Ground-state bootstrap of coupled anharmonic modes

On the whole of ℝ², with ħ = 1, H = ½(p_x² + p_y²) + V and
  V = −0.5x² + x⁴ + y² + y⁴ + 0.5x³y + 0.5y³.
Bound the ground energy E₀ on both sides.

Bounds, including derived ones, are rounded outwards (lower ones down, upper ones up). Widths, growth factors and percentages come from the printed numbers, and keep two significant digits.

The partial derivatives of V are
  V_x = 4x³ + 1.5x²y − x
  V_y = 0.5x³ + 4y³ + 1.5y² + 2y
Stationarity, ⟨[H, O]⟩ = 0, gives
  O = xp_x: ⟨p_x²⟩ = 4⟨x⁴⟩ + 1.5⟨x³y⟩ − ⟨x²⟩
  O = yp_y: ⟨p_y²⟩ = 0.5⟨x³y⟩ + 4⟨y⁴⟩ + 1.5⟨y³⟩ + 2⟨y²⟩
  O = p_x: 4⟨x³⟩ + 1.5⟨x²y⟩ − ⟨x⟩ = 0
  O = p_y: 0.5⟨x³⟩ + 4⟨y³⟩ + 1.5⟨y²⟩ + 2⟨y⟩ = 0
So E₀ = ⟨ε⟩, with ε = 3x⁴ + 1.5x³y + 3y⁴ + 1.25y³ − x² + 2y².

Every state has ⟨O†O⟩ ≥ 0, and the ground state also has ⟨O†[H, O]⟩ ≥ 0, as O cannot lower its energy. For O = ∂_x + W, with a polynomial W, these are ⟨P⟩ ≥ 0 and ⟨N⟩ ≥ 0, where
  P = xV_x + W² − W_x, N = ½V_xx − 2WV_x + 0.5|∇W|², and likewise in the other variables.

From below:
  O = ∂_x + x + 0.1y: P₁ = 4x⁴ + 1.5x³y + 0.2xy + 0.01y² − 1
  O = ∂_y + 0.1 + 0.1x + 1.7y + 0.1y²: P₂ = 0.5x³y + 4.01y⁴ + 0.02xy² + 1.84y³ + 0.01x² + 0.34xy + 4.91y² + 0.02x + 0.14y − 1.69
  ε − 0.5P₁ − 0.5P₂ = x⁴ + 0.5x³y + 0.995y⁴ − 0.01xy² + 0.33y³ − 1.005x² − 0.27xy − 0.46y² − 0.01x − 0.07y + 1.345
This equals 1 + vᵀGv, where the positive pivots of G's Gaussian elimination show that it is a sum of squares:
  v = (y², xy, x², y, x, 1), G = [0.995, 0, −0.04, 0.165, 0.006, −0.25; 0, 0.08, 0.25, −0.011, 0.011, −0.13; −0.04, 0.25, 1, −0.011, 0, −0.51; 0.165, −0.011, −0.011, 0.04, −0.005, −0.035; 0.006, 0.011, 0, −0.005, 0.015, −0.005; −0.25, −0.13, −0.51, −0.035, −0.005, 0.345], pivots ≈ 1.0, 0.080, 0.22, 0.0070, 0.0081, 0.0070
Hence E₀ ≥ 1.

From above:
  O = ∂_x + 2.8x: N₃ = −22.4x⁴ − 8.4x³y + 11.6x² + 1.5xy + 3.42
  O = ∂_y + 2.6y: N₄ = −2.6x³y − 20.8y⁴ − 7.8y³ − 4.4y² + 1.5y + 4.38
  −ε − 0.17N₃ − 0.21N₄ − 0.01V_x + 0.04V_y = 0.808x⁴ + 0.474x³y + 1.368y⁴ − 0.02x³ − 0.015x²y + 0.548y³ − 0.972x² − 0.255xy − 1.016y² + 0.01x − 0.235y − 1.5012
This equals −2.07 + vᵀGv:
  v = (y², xy, x², y, x, 1), G = [1.368, 0, −0.05, 0.274, 0.003, −0.55; 0, 0.1, 0.237, −0.003, −0.006, −0.14; −0.05, 0.237, 0.808, −0.0015, −0.01, −0.49; 0.274, −0.003, −0.0015, 0.084, 0.0125, −0.1175; 0.003, −0.006, −0.01, 0.0125, 0.008, 0.005; −0.55, −0.14, −0.49, −0.1175, 0.005, 0.5688], pivots ≈ 1.4, 0.10, 0.24, 0.028, 0.0029, 0.021
Hence E₀ ≤ 2.07.

Give weight 1 to x and y and weight 2 to each momentum. Both conditions, for all O up to a total weight, and stationarity, for products of two such O, form a semidefinite program in the moments. Its least and greatest ⟨H⟩ bound E₀, and its duals are checked exactly. The width between the bounds is relative to the zero-point energy, E₀ − min V ≈ 1.49.

constraints | free moments | lower | upper | width | seconds
⟨V⟩ with position moments only | 14 | −0.0636 | none | — | 0.01
weight 2, without ⟨O†[H, O]⟩ ≥ 0 | 11 | 1.02 | none | — | 0.02
weight 2 (8 operators) | 17 | 1.02 | 2.00 | 0.66 | 0.04
weight 3 (16 operators) | 35 | 1.4179 | 1.476 | 0.039 | 0.1
weight 4 (30 operators) | 52 | 1.422663 | 1.4239 | 8.3×10⁻⁴ | 0.5
weight 5 (50 operators) | 85 | 1.42268723 | 1.4226899 | 1.8×10⁻⁶ | 2
weight 6 (80 operators) | 115 | 1.42268730 | 1.42268733 | 2.0×10⁻⁸ | 11

Trial states give E₀ ≤ 1.4274 (Hartree product) and E₀ ≤ 1.42268731 (44 oscillator states a variable). The bootstrap's upper bound passes the first at weight 4.

With constraints left out at weight 4, each bound's distance from the opposite end of the best interval, [1.42268730, 1.42268731], grows by the factor in brackets:

restriction | lower | upper
momenta appear in no product | 1.412 (×440) | 1.98 (×460)
no O above weight 2 mixes variables | 1.4212 (×61) | 1.434 (×9.3)
⟨O†O⟩ only without momenta | 1.13 (×12000) | 1.56 (×110)
⟨O†O⟩ only to weight 3 | 1.4182 (×180) | 1.444 (×18)
no O of weight 4 acts on y | 1.42184 (×35) | 1.435 (×10)

The same constraints bound other means. The further columns are uncertified.

mean of | certified at weight 4 | a loose optimum at weight 2, without ⟨O†[H, O]⟩ ≥ 0 | Hartree product state
x | [0.0126, 0.0143] | 0.013 | 0.013
y | [−0.07359, −0.07343] | −0.083 | −0.073
x² | [0.3296, 0.3318] | 0.51 | 0.33
y² | [0.24373, 0.24396] | 0.30 | 0.24
xy | [−0.01954, −0.01929] | −0.029 | −0.00096
x⁴ | [0.28760, 0.28820] | 0.27 | 0.28
p_x² | [0.7903, 0.7915] | 0.49 | 0.80

The covariance of x and y is in [−0.01862, −0.01823], so they are anticorrelated. A Gaussian with variances 0.31 and 0.23, centred at (0.01, −0.08), gives E₀ ≤ 1.4559, above the best upper bound by 2.2% of the zero-point energy. The harmonic approximation min V + ½Σω, with min V ≈ −0.0635 and ω ≈ 1.257, 1.536, gives 1.333, which is provably too low.